Free energy of the spin-½ XY model on the edge-decorated honeycomb lattice with two types of bond at T = 2

The infinite edge-decorated honeycomb lattice has sites A to E in each cell (x,y). With a bare letter meaning cell 0, the bonds of type 1 are the translates of A–B, A–C, B–D(−1,0) and C–D; those of type 2 are the translates of A–E(0,−1) and D–E. Each site has Pauli matrices X, Y, Z, and H is the sum of −XᵢXⱼ − YᵢYⱼ over bonds of type 1 and (1/2) XᵢXⱼ + (1/2) YᵢYⱼ over bonds of type 2. Bound f = −T ln tr e^(−H/T) per site.

Bounds are rounded outwards (lower ones down, upper ones up). Gaps and their scale Δ come from the printed numbers, and Δ is rounded up.

Cover the lattice with copies of a tile of N sites. The product of their Gibbs states gives Nf ≤ −T ln tr e^(−H_tile/T) + ⟨cut bonds⟩ (Gibbs–Bogoliubov). For a lower bound, put bonds related by H's symmetries in one class, and divide each coupling in the tile by the share of its class that the tiles keep. H is then the mean of that tiling's symmetric images, and as f is concave in H, Nf is at least the scaled tile's free energy.

The tile 1 = A, 2 = B, 3 = C, 4 = D, 5 = E has these levels, with Sᶻ = ΣZᵢ/2.
Sᶻ = ±1/2: −4.775, −3.282, −1.789, −1.493, 0 (×2), 1.493, 1.789, 3.282, 4.775
Sᶻ = ±3/2: on ↑↑↑↑↓, ↑↑↑↓↑, ↑↑↓↑↑, ↑↓↑↑↑, ↓↑↑↑↑, [0, 1, 0, 0, 0; 1, 0, −2, 0, 0; 0, −2, 0, 0, −2; 0, 0, 0, 0, −2; 0, 0, −2, −2, 0] gives −3.282, −1.493, 0, 1.493, 3.282
Sᶻ = ±5/2: 0
With them unrounded, the trace is 2e^(2.39) + 4e^(1.64) + 2e^(0.89) + 4e^(0.75) + 8 + … ≈ 67.41, and the cut bonds average zero, so f ≤ −1.6843. Scaling 1–2, 1–3, 3–4 by 4/3 and 4–5 by 2 makes the trace 2e^(3.394) + 4e^(2.23) + 4e^(1.16) + 2e^(1.07) + 8 + … ≈ 125.903, so f ≥ −1.9343.

These are the bounds from the tiles found to keep the most squared coupling, with times that leave out that search.
N | bonds kept | f ≥ | f ≤ | time
5 | 4 of 6 | −1.9343 | −1.6843 | 0.01 s
10 | 9 of 12 | −1.8748 | −1.7255 | 0.1 s

Now order the sites by y, then x, then letter. Give each a shield, a few earlier sites, and let h be its bonds to earlier sites. By strong subadditivity, f is at least the mean over sites of ⟨h⟩ − T[S(site and shield) − S(shield)]. Each term alone is at least −T ln λmax(R), where R is e^(−h/T) traced over the site.
A has the earlier neighbour E(0,−1), and R = 2.128. Its shield then grows by D(−1,0), E(1,−1), E(2,−1), E(−1,0).
B has the earlier neighbours A, D(−1,0), and R has eigenvalues 2.000, 3.178 (×2), 4.356.
C has the earlier neighbour A, and R = 2.543. Its shield then grows by E(1,−1), E(2,−1), E(−1,0), E(3,−1).
D has the earlier neighbour C, and R = 2.543. Its shield then grows by E(1,−1), E(2,−1), E(−1,0), E(3,−1).
E has the earlier neighbour D, and R = 2.128. Its shield then grows by E(−1,0), E(−2,0), E(2,−1), E(1,−1).
So −(2/5) ln(2.128 × 4.356 × 2.543 × 2.543 × 2.128) gives f ≥ −1.94. The Markov entropy decomposition instead minimizes that mean over density matrices that agree wherever their images under H's symmetries overlap, with shields grown to k sites. Its gap to the best tiling's f ≤ −1.7255 is given relative to Δ = 0.426, the most that the best lower bound lets f lie below −T ln 2.
k | unknown averages | f ≥ | gap/Δ | time
1 | 6 | −1.8696 | 34% | 0.2 s
2 | 14 | −1.8126 | 20% | 0.2 s
3 | 66 | −1.8123 | 20% | 0.2 s
4 | 217 | −1.8123 | 20% | 0.5 s
5 | 882 | −1.8119 | 20% | 2 s

These are some uncertified averages in the density matrices that attain those bounds, with a dash where none of them holds the sites.
average | k = 1 | k = 2 | k = 5
⟨XX⟩ on A, B | 0.498 | 0.444 | 0.443
⟨XX⟩ on A, E(0,−1) | −0.245 | −0.244 | −0.241
⟨XX⟩ on A, D(−1,0) | 0.555 | 0.196 | 0.190
⟨XX⟩ on E(0,−1), D(−1,0) | – | −0.058 | −0.044
⟨XX⟩ on C, E(1,−1) | – | −0.049 | −0.018
⟨XX⟩ on A, E(1,−1) | – | −0.081 | −0.008
⟨XX⟩ on E, E(−1,0) | – | 0.020 | 0.004

For comparison, the high-temperature series −T ln 2 − (9/10)T⁻¹ + (19/40)T⁻³ is no bound. It is set beside the bounds on f here.
T | k = 4 ≥ | tiles ≤ | series
8 | −5.658 | −5.638 | −5.657
4 | −2.995 | −2.954 | −2.990
2 | −1.813 | −1.725 | −1.777
1 | −1.429 | −1.247 | −1.118
1/2 | −1.368 | −1.097 | 1.653